Band bottom of a hexagonal array of quantum dots with space group P3̄m1

A particle in the infinite continuum has H = −∇²/(4π²) + V. The cell is spanned by two unit vectors 120° apart and a perpendicular one of length 1. With centres in fractional coordinates, V = −3 in balls of radius 0.28 centred at (1/3, 2/3, 0.15) and (2/3, 1/3, 0.85); and V = 0 elsewhere. Bound its least energy E₀.

Bounds are rounded outwards (lower ones down, upper ones up), and each term in a sum's upper bound is rounded up. Percentage widths come from the printed numbers.

The balls fill f = 2×(4π/3)×0.28³/(√3/2) ≈ 0.21235 of the cell. So ⟨V⟩ ≈ −0.6371, its variance is σ² ≈ 1.5053, and −3 ≤ E₀ ≤ −0.637. Wave vectors are listed in the reciprocal basis, so exp(2πi G·r) is periodic for integers G = (h, j, l), and |G|² = (4/3)[h² + hj + j² + 0.75l²]. The ground state is periodic, and every wave but the constant has kinetic energy t = |G|² ≥ 1. Temple's bound fails, since 1 − 3 doesn't exceed ⟨V⟩. Capping all those t at 1 lowers H to 1 + V minus the projector on the constant. So E is a lower bound if 1 + V − E is positive, with harmonic mean at least 1. At E = −2.28 that mean is 1/(0.21235/0.28 + 0.78765/3.28) ≈ 1.0015.

The Fourier coefficients are V(G) = V f F S, where F = 3(sin x − x cos x)/x³ at x = 2π|G| × radius, and S is the mean of exp(−2πi G·r) over the centres. Let w sum |V(G)|² over a set of equivalent G, so that by Parseval the w total σ². Off the constant, H ≥ t − 3, so by the Schur complement any E below −2 with Σ w/(t − 3 − E) ≤ ⟨V⟩ − E is a lower bound. Try E = −2.222, with F and w calculated from unrounded values:

G | count | t | x | F | S | w | w/(t − 0.778) ≤
(0, 0, 1) | 2 | 1 | 1.76 | 0.723 | 0.588 | 0.1465 | 0.6600
(1, 0, 0) | 6 | 4/3 | 2.03 | 0.644 | −0.5 | 0.25225 | 0.4543
(1, 0, 1) | 6 | 7/3 | 2.69 | 0.441 | −0.995 | 0.46863 | 0.3014
(0, 1, 1) | 6 | 7/3 | 2.69 | 0.441 | 0.407 | 0.07838 | 0.0504
(1, 1, 0) | 6 | 4 | 3.52 | 0.200 | 1 | 0.09736 | 0.0303
(0, 0, 2) | 2 | 4 | 3.52 | 0.200 | −0.309 | 0.00310 | 0.0010
(1, 1, 1) | 12 | 5 | 3.93 | 0.101 | 0.588 | 0.0172 | 0.0041
(2, 0, 0) | 6 | 16/3 | 4.06 | 0.074 | −0.5 | 0.00336 | 0.0008
(1, 0, 2) | 6 | 16/3 | 4.06 | 0.074 | −0.669 | 0.00602 | 0.0014
(0, 1, 2) | 6 | 16/3 | 4.06 | 0.074 | 0.978 | 0.0129 | 0.0029

The remaining 0.4196, or 28% of σ², has t ≥ 19/3 and adds at most 0.0756. The total, 1.5822, is under ⟨V⟩ − E ≥ 1.5849, so E₀ ≥ −2.222, which beats −2.28.

In real space, cut out a ball of radius 0.325 around each dot, with a free (Neumann) wall, which can only lower the energy. These don't overlap, and H ≥ 0 between them. At E = −2.108 the radial solution sin(qr)/r has q ≈ 5.9342, no node, and u′/u ≈ −4.112 at r = 0.28. The outer solution, with decay rate 9.1225 and no slope at the wall, has the lower value −4.113 there. Joined, they make a positive u with Hu ≥ Eu, so E₀ ≥ −2.108, which is better than −2.222.

Now keep all waves below t = Λ, and write [g] for a function's matrix in them. Schur's bound subtracts ([V²] − [V]²)/(Λ − 3 − E) from [V]. Capping the kinetic energy at Λ replaces [V] by [1/(Λ + V − E)]⁻¹ − Λ + E, since a positive g is at least [1/g]⁻¹. Either way, E is a lower bound if t plus that matrix has no eigenvalue below E.

waves | Λ | Ritz (upper) | Schur | capped | width/(⟨V⟩ − E₀) | time
1 | 1 | −0.63 | −2.73 | −2.28 | 194% | 4 ms
21 | 4 | −1.31 | −1.83 | −1.62 | 37% | 5 ms
59 | 19/3 | −1.459 | −1.578 | −1.550 | 11% | 8 ms
145 | 12 | −1.470 | −1.517 | −1.510 | 4.7% | 27 ms
405 | 25 | −1.482 | −1.496 | −1.495 | 1.5% | 0.2 s
1057 | 44 | −1.4857 | −1.4908 | −1.4907 | 0.59% | 2.8 s

So −1.4907 ≤ E₀ ≤ −1.4857. The table's percentages take ⟨V⟩ − E₀ as 0.8486. From 145 waves on, the width falls about as Λ^−1.6. The Ritz state has kinetic energy 0.76, and 75% of its weight in the balls, which fill 21%.

Second-order perturbation theory has Σw/t ≈ 0.1465 + 0.1892 + 0.2008 + 0.0336 + 0.0243 + 0.0008 + 0.0034 + 0.0006 + 0.0011 + 0.0024, plus at most 0.0663. Its energy, in [−1.307, −1.239], is provably too high.

At other strengths:

V scaled by | ⟨V⟩ | capped, one wave | E₀ from 405 waves
−1 | 0.637 | 0.166 | [0.3020, 0.3060]
0.25 | −0.159 | −0.294 | [−0.2055, −0.2047]
1 | −0.637 | −2.280 | [−1.495, −1.482]
4 | −2.548 | −11.227 | [−9.736, −9.670]